Li²⁺ in a spherical cavity with a screening cloud: hypervirial bounds

In atomic units, H = −½∇² − 3/r + 6 − 8r² acts in the 3D continuum region r < 0.5, with ψ = 0 at r = 0.5. The terms after the first two are the potential of a uniform cloud of charge −2 that fills the ball. Use moments of the density to locate E, the lowest level with ℓ = 0, and its force on the wall at r = R = 0.5, meaning −∂E/∂R at fixed potential. Levels are counted within that sector.

Bounds, including intermediate ones, are rounded outwards (lower ones down, upper ones up), and the e at which the search starts is rounded down. Gaps come from the printed numbers.

With r = ½x and e = ½E, u = r × (radial function) obeys −u″ + Qu = eu, where Q = −3/x + 3 − x². Let ∫u² dx = 1 and w = u′(1)². For g(0) = 0, the commutator with g∂ + ∂g gives ⟨Dg⟩ = g(1)w, where Dg = ½g‴ + 2(e − Q)g′ − Q′g. So
  g = x: w = 2e + 3⟨1/x⟩ − 6 + 4⟨x²⟩
  g = x²: w = 4e⟨x⟩ + 9 − 12⟨x⟩ + 6⟨x³⟩
  g = x³: w = 6e⟨x²⟩ + 3 + 15⟨x⟩ − 18⟨x²⟩ + 8⟨x⁴⟩
  g = x⁴: w = 8e⟨x³⟩ + 12⟨x⟩ + 21⟨x²⟩ − 24⟨x³⟩ + 10⟨x⁵⟩
  g = x⁵: w = 10e⟨x⁴⟩ + 30⟨x²⟩ + 27⟨x³⟩ − 30⟨x⁴⟩ + 12⟨x⁶⟩
  g = x⁶: w = 12e⟨x⁵⟩ + 60⟨x³⟩ + 33⟨x⁴⟩ − 36⟨x⁵⟩ + 14⟨x⁷⟩
  g = x⁷: w = 14e⟨x⁶⟩ + 105⟨x⁴⟩ + 39⟨x⁵⟩ − 42⟨x⁶⟩ + 16⟨x⁸⟩
If Dg > 0 inside and g(1) ≤ 0, the two sides have opposite signs, so no level has that e. Dg is linear in e, so checking two energies excludes all between. The windows below are placed knowing the levels, from local-energy bounds.

The terms 6 − 8r² are at least 4. Removing the wall at r = 0.5 lowers every level, to the Coulomb level n = 1, so E ≥ −3²/(2·1²) + 4 = −0.5000. The search therefore starts at e = −1.

g = 7x − 32x² + 24x³ + 31x⁴ − 48x⁵ + 18x⁶ has g(1) = 0 and
  x·Dg = e(14x − 128x² + 144x³ + 248x⁴ − 480x⁵ + 216x⁶) + 21 − 258x + 1116x² − 1193x³ − 1152x⁴ + 2226x⁵ − 338x⁶ − 576x⁷ + 252x⁸.
At e = −1 that is 21 − 272x + 1244x² − 1337x³ − 1400x⁴ + 2706x⁵ − 554x⁶ − 576x⁷ + 252x⁸, which stays above 1.4 on 0 < x < 1, coming closest near x = 0.73.
At e = 3 that is 21 − 216x + 732x² − 761x³ − 408x⁴ + 786x⁵ + 310x⁶ − 576x⁷ + 252x⁸, which stays above 0.07 on 0 < x < 1, coming closest near x = 0.26.
This excludes −1 ≤ e ≤ 3.

g = 4x − 31x² + 45x³ − 43x⁵ + 33x⁶ − 8x⁷ has g(1) = 0 and
  x·Dg = e(8x − 124x² + 270x³ − 430x⁵ + 396x⁶ − 112x⁷) + 12 − 168x + 1047x² − 2084x³ + 633x⁴ + 1899x⁵ − 1500x⁶ − 180x⁷ + 462x⁸ − 128x⁹.
At e = 3 that is 12 − 144x + 675x² − 1274x³ + 633x⁴ + 609x⁵ − 312x⁶ − 516x⁷ + 462x⁸ − 128x⁹, which stays above 0.26 on 0 < x < 1, coming closest near x = 0.59.
At e = 3.5 that is 12 − 140x + 613x² − 1139x³ + 633x⁴ + 394x⁵ − 114x⁶ − 572x⁷ + 462x⁸ − 128x⁹, which stays above 0.044 on 0 < x < 1, coming closest near x = 0.52.
This excludes 3 ≤ e ≤ 3.5.

g = x − 37x² + 179x³ − 318x⁴ + 240x⁵ − 65x⁶ has g(1) = 0 and
  x·Dg = e(2x − 148x² + 1074x³ − 2544x⁴ + 2400x⁵ − 780x⁶) + 3 + 198x − 687x² − 2696x³ + 9990x⁴ − 7913x⁵ − 840x⁶ + 2880x⁷ − 910x⁸.
At e = 12 that is 3 + 222x − 2463x² + 10192x³ − 20538x⁴ + 20887x⁵ − 10200x⁶ + 2880x⁷ − 910x⁸, which stays above 0.36 on 0 < x < 1, coming closest near x = 0.35.
At e = 17 that is 3 + 232x − 3203x² + 15562x³ − 33258x⁴ + 32887x⁵ − 14100x⁶ + 2880x⁷ − 910x⁸, which stays above 1.3 on 0 < x < 1, coming closest near x = 0.68.
This excludes 12 ≤ e ≤ 17.

Local-energy bounds show that the lowest level is the only one between e = 3.5 and 12, with the next Δ ≈ 27.8 higher. For each degree of g, linear programs extend chains of excluded windows inwards from those two values until the steps become small, each aimed part of the way to the known level and checked exactly. On what is left, any g with g(1) = 1 puts w between the extremes of Dg.
degree | new windows | e ≥ | e ≤ | gap/Δ | w ≥ | w ≤ | seconds
4 | 0 | 3.5 | 12.0 | 0.31 | 10 | 31 | 0.07
6 | 16 | 4.1 | 5.9 | 0.065 | 11.7 | 15.4 | 0.3
8 | 25 | 4.37 | 5.07 | 0.025 | 12.2 | 13.7 | 0.6
10 | 11 | 4.52 | 4.96 | 0.016 | 12.55 | 13.42 | 0.4
12 | 4 | 4.61 | 4.95 | 0.012 | 12.74 | 13.40 | 0.3
14 | 3 | 4.66 | 4.94 | 0.010 | 12.83 | 13.39 | 0.4
16 | 5 | 4.68 | 4.93 | 0.0090 | 12.88 | 13.37 | 0.6
The best of these give 9.36 ≤ E ≤ 9.86, and the force w/(2R³) = w/0.25 lies between 51.5 and 53.5.

The eigenfunction has e ≈ 4.73, ⟨1/x⟩ ≈ 2.851, ⟨x⟩ ≈ 0.4522 and ⟨x²⟩ ≈ 0.2387 (uncertified), so the first relation reads w ≈ 9.46 + 8.55 − 6.00 + 0.95 ≈ 13.0.